An undecomino in the magnetic field B = 2

· ■ ■ ■ ·
· ■ ■ ■ ·
■ ■ ■ ■ ■

These unit squares have the origin at the picture's lower left corner. Bound the lowest eigenvalue λ₁ of the continuum (−i∇ − A)², with curl A = B and hard walls.

Bounds, including that on |A|, are rounded outwards (lower ones down, upper ones up). Percentages come from the printed bounds.

The flux is 2×11/2π = 3.50 quanta. Take A = B(−0.6y + 0.7, 0.4x − 1).

hull corner | A/B | squared
(0, 0) | (0.7, −1) | 1.49
(5, 0) | (0.7, 1) | 1.49
(5, 1) | (0.1, 1) | 1.01
(4, 3) | (−1.1, 0.6) | 1.57
(1, 3) | (−1.1, −0.6) | 1.57
(0, 1) | (0.1, −1) | 1.01

So |A| ≤ 1.26B, and by the triangle inequality no √λₙ moves faster than 1.26 per unit of B. If the bound so carried for level n exceeds Ritz value n − 1, Lehmann–Goerisch restores tight lower bounds below n. Each step thus spends at least one level. At B = 0, where Lehmann–Goerisch starts the chain from Liu's bound on a higher level, 2.1498 ≤ λ₁ ≤ 2.1500. Each row carries one bound to the next field, checks it against the Ritz value below it, and encloses λ₁ there.

at the old B | new B | carried bound | Ritz | λ₁
λ₂₆ ≥ 39.59 | 0.14 | (√39.59 − 0.1764)² ≥ 37.40 | λ₂₅ ≤ 36.61 | 2.152 to 2.153
λ₂₅ ≥ 36.28 | 0.16 | (√36.28 − 0.0252)² ≥ 35.97 | λ₂₄ ≤ 35.25 | 2.153 to 2.154
λ₂₄ ≥ 34.95 | 0.18 | (√34.95 − 0.0252)² ≥ 34.65 | λ₂₃ ≤ 34.19 | 2.154 to 2.155
λ₂₃ ≥ 33.76 | 0.24 | (√33.76 − 0.0756)² ≥ 32.88 | λ₂₂ ≤ 32.31 | 2.158 to 2.159
λ₂₂ ≥ 32.11 | 0.26 | (√32.11 − 0.0252)² ≥ 31.82 | λ₂₁ ≤ 31.37 | 2.159 to 2.160
λ₂₁ ≥ 31.05 | 0.3 | (√31.05 − 0.0504)² ≥ 30.49 | λ₂₀ ≤ 29.83 | 2.163 to 2.164
λ₂₀ ≥ 29.62 | 0.34 | (√29.62 − 0.0504)² ≥ 29.07 | λ₁₉ ≤ 28.55 | 2.166 to 2.167
λ₁₉ ≥ 28.28 | 0.36 | (√28.28 − 0.0252)² ≥ 28.01 | λ₁₈ ≤ 27.45 | 2.168 to 2.169
λ₁₈ ≥ 27.30 | 0.42 | (√27.30 − 0.0756)² ≥ 26.51 | λ₁₇ ≤ 26.07 | 2.175 to 2.176
λ₁₇ ≥ 25.95 | 0.46 | (√25.95 − 0.0504)² ≥ 25.43 | λ₁₆ ≤ 25.25 | 2.180 to 2.181
λ₁₆ ≥ 25.11 | 0.64 | (√25.11 − 0.2268)² ≥ 22.88 | λ₁₅ ≤ 22.65 | 2.209 to 2.210
λ₁₅ ≥ 22.55 | 0.74 | (√22.55 − 0.126)² ≥ 21.36 | λ₁₄ ≤ 21.22 | 2.229 to 2.230
λ₁₄ ≥ 21.11 | 0.88 | (√21.11 − 0.1764)² ≥ 19.52 | λ₁₃ ≤ 19.41 | 2.262 to 2.263
λ₁₂ ≥ 19.12 | 0.96 | (√19.12 − 0.1008)² ≥ 18.24 | λ₁₁ ≤ 18.06 | 2.283 to 2.284
λ₁₁ ≥ 18.02 | 1.1 | (√18.02 − 0.1764)² ≥ 16.55 | λ₁₀ ≤ 16.32 | 2.324 to 2.325
λ₁₀ ≥ 16.28 | 1.28 | (√16.28 − 0.2268)² ≥ 14.50 | λ₉ ≤ 14.41 | 2.385 to 2.386
λ₉ ≥ 14.34 | 1.34 | (√14.34 − 0.0756)² ≥ 13.77 | λ₈ ≤ 13.55 | 2.407 to 2.408
λ₈ ≥ 13.53 | 1.48 | (√13.53 − 0.1764)² ≥ 12.26 | λ₇ ≤ 12.15 | 2.463 to 2.464
λ₇ ≥ 12.07 | 1.58 | (√12.07 − 0.126)² ≥ 11.21 | λ₆ ≤ 11.06 | 2.506 to 2.507
λ₆ ≥ 11.03 | 1.72 | (√11.03 − 0.1764)² ≥ 9.889 | λ₅ ≤ 9.762 | 2.570 to 2.571
λ₅ ≥ 9.689 | 1.96 | (√9.689 − 0.3024)² ≥ 7.897 | λ₄ ≤ 7.757 | 2.690 to 2.691
λ₄ ≥ 7.745 | 2 | (√7.745 − 0.0504)² ≥ 7.467 | λ₃ ≤ 6.521 | 2.71218 to 2.71226

After 22 steps with 1091 quintic functions (8.8 s), 2.71218 ≤ λ₁ ≤ 2.71226, a width of 0.014% of the magnetic shift, which is about 2.71226 − 2.1498 = 0.56246. Also 4.276 ≤ λ₂ ≤ 4.277 and 6.517 ≤ λ₃ ≤ 6.521. The Landau bound λ₁ ≥ B reaches 74% of λ₁, and the diamagnetic bound, which is the field-free 2.1498, reaches 79%. Uncertified, the field-free state has the position covariance C ≈ [0.311, 0; 0, 0.300], so its shift B² det C/tr C ≈ 0.611 in the best linear gauge is 1.09 times the true one.